Diffusion coefficient of a lattice gas whose particles have two internal states

Each site of an infinite chain is empty (0) or holds one particle, in state X or Y. Strings of adjacent sites change at these rates:
X0 ⇌ 0X: 4 both ways
Y0 ⇌ 0Y: 1 both ways
XY ⇌ YX: 2 both ways
X0 ⇌ 0Y: 2 both ways
0X ⇌ Y0: 2 both ways
In equilibrium the sites are independent, and 0, X, Y have probabilities 1/3, 1/3, 1/3. Particles are conserved, so there is no gap: if nothing else is conserved, hydrodynamics predicts that a wave of small wave number k relaxes at the rate Dk². Bound the Green–Kubo coefficient D.

Bounds are rounded outwards (lower ones down, upper ones up). Percentages come from the printed bounds, and the one after “at least” is rounded down.

The density is 2/3, and the particle number's variance per site is χ = 2/9. By the Varadhan–Spohn formula, Dχ is the infimum of ΣPc(d + δG)². The sum is over the forward moves, of probability P, rate c and particle displacement d, and δG is the change in any weighted count G of local patterns. G = 0 gives Dχ ≤ (1/9)(4) + (1/9) + (1/9)(2) + (1/9)(2) = 1, so D ≤ 9/2.

Upper bounds. Let N count a pattern, with * for any site. Scaling one count optimally removes b²/A, where b = ΣPc·d·δG and A = ΣPc·δG². For G = N(XY) − N(YX), the flux Pc splits by (d, δG), apart from (0, 0), as (−1, −1): 4/81, (−1, 0): 10/81, (−1, 1): 4/81, (0, −2): 2/81, (0, −1): 8/81, (1, −2): 1/81, (1, −1): 8/81, (1, 0): 10/27, (1, 1): 20/81, (1, 2): 4/81. The distinct gains from a pattern of up to 3 sites that contains no 0, alone or less its mirror image:
G | b | A | D ≤
N(XY) | 1/9 | 11/27 | 4.364
N(XXY) | 1/27 | 41/243 | 4.464
N(XY) − N(YX) | 2/9 | 8/9 | 4.250
N(XXY) − N(YXX) | 2/27 | 68/243 | 4.412
Together, N(XY) − N(YX) and N(X*Y) − N(Y*X) have A = [[72,−36], [−36,88]]/81 and b = (2/9, 0). The weights −A⁻¹b = (−11/35, −9/70) remove b·A⁻¹b, and give D ≤ 4.186.

Lower bounds. Take other reversible rates a, of either sign, on the same moves, such that forward minus backward rates in a window equal h(window less its last site) − h(window less its first). Then ΣPa·δG = 0 for every G, and Cauchy–Schwarz gives Dχ ≥ (ΣPad)²/Σ(Pa²/c).
With each rule padded to 2 sites, take a = 8 for X0→0X, 5 for Y0→0Y, 3 for XY→YX, 7 for X0→0Y, −7 for 0X→Y0. Then h = 15[X] + 12[Y], where brackets test a pattern. So Dχ ≥ (3)²/(21/2), and D ≥ 27/7.

Optimizing over all patterns, or all such rates, within a window:
sites | independent choices of a | D ≥ | D ≤ | seconds
2 | 3 | 3.857 | 4.250 | <0.01
3 | 5 | 3.857 | 4.180 | 0.01
4 | 17 | 4.022 | 4.156 | 0.1
5 | 43 | 4.034 | 4.147 | 1
6 | 135 | 4.084 | – | 1

So 4.084 ≤ D ≤ 4.147, a width of 1.5% of the upper bound. The uncorrelated estimate G = 0 is too high by at least 8.5%. With the same rates at other densities (a on 5 sites, G on 4):
density | bound from G = 0 | D ≥ | D ≤
2/11 | 4.500 | 4.411 | 4.425
2/5 | 4.500 | 4.270 | 4.319
6/7 | 4.500 | 3.808 | 4.006
18/19 | 4.500 | 3.681 | 3.921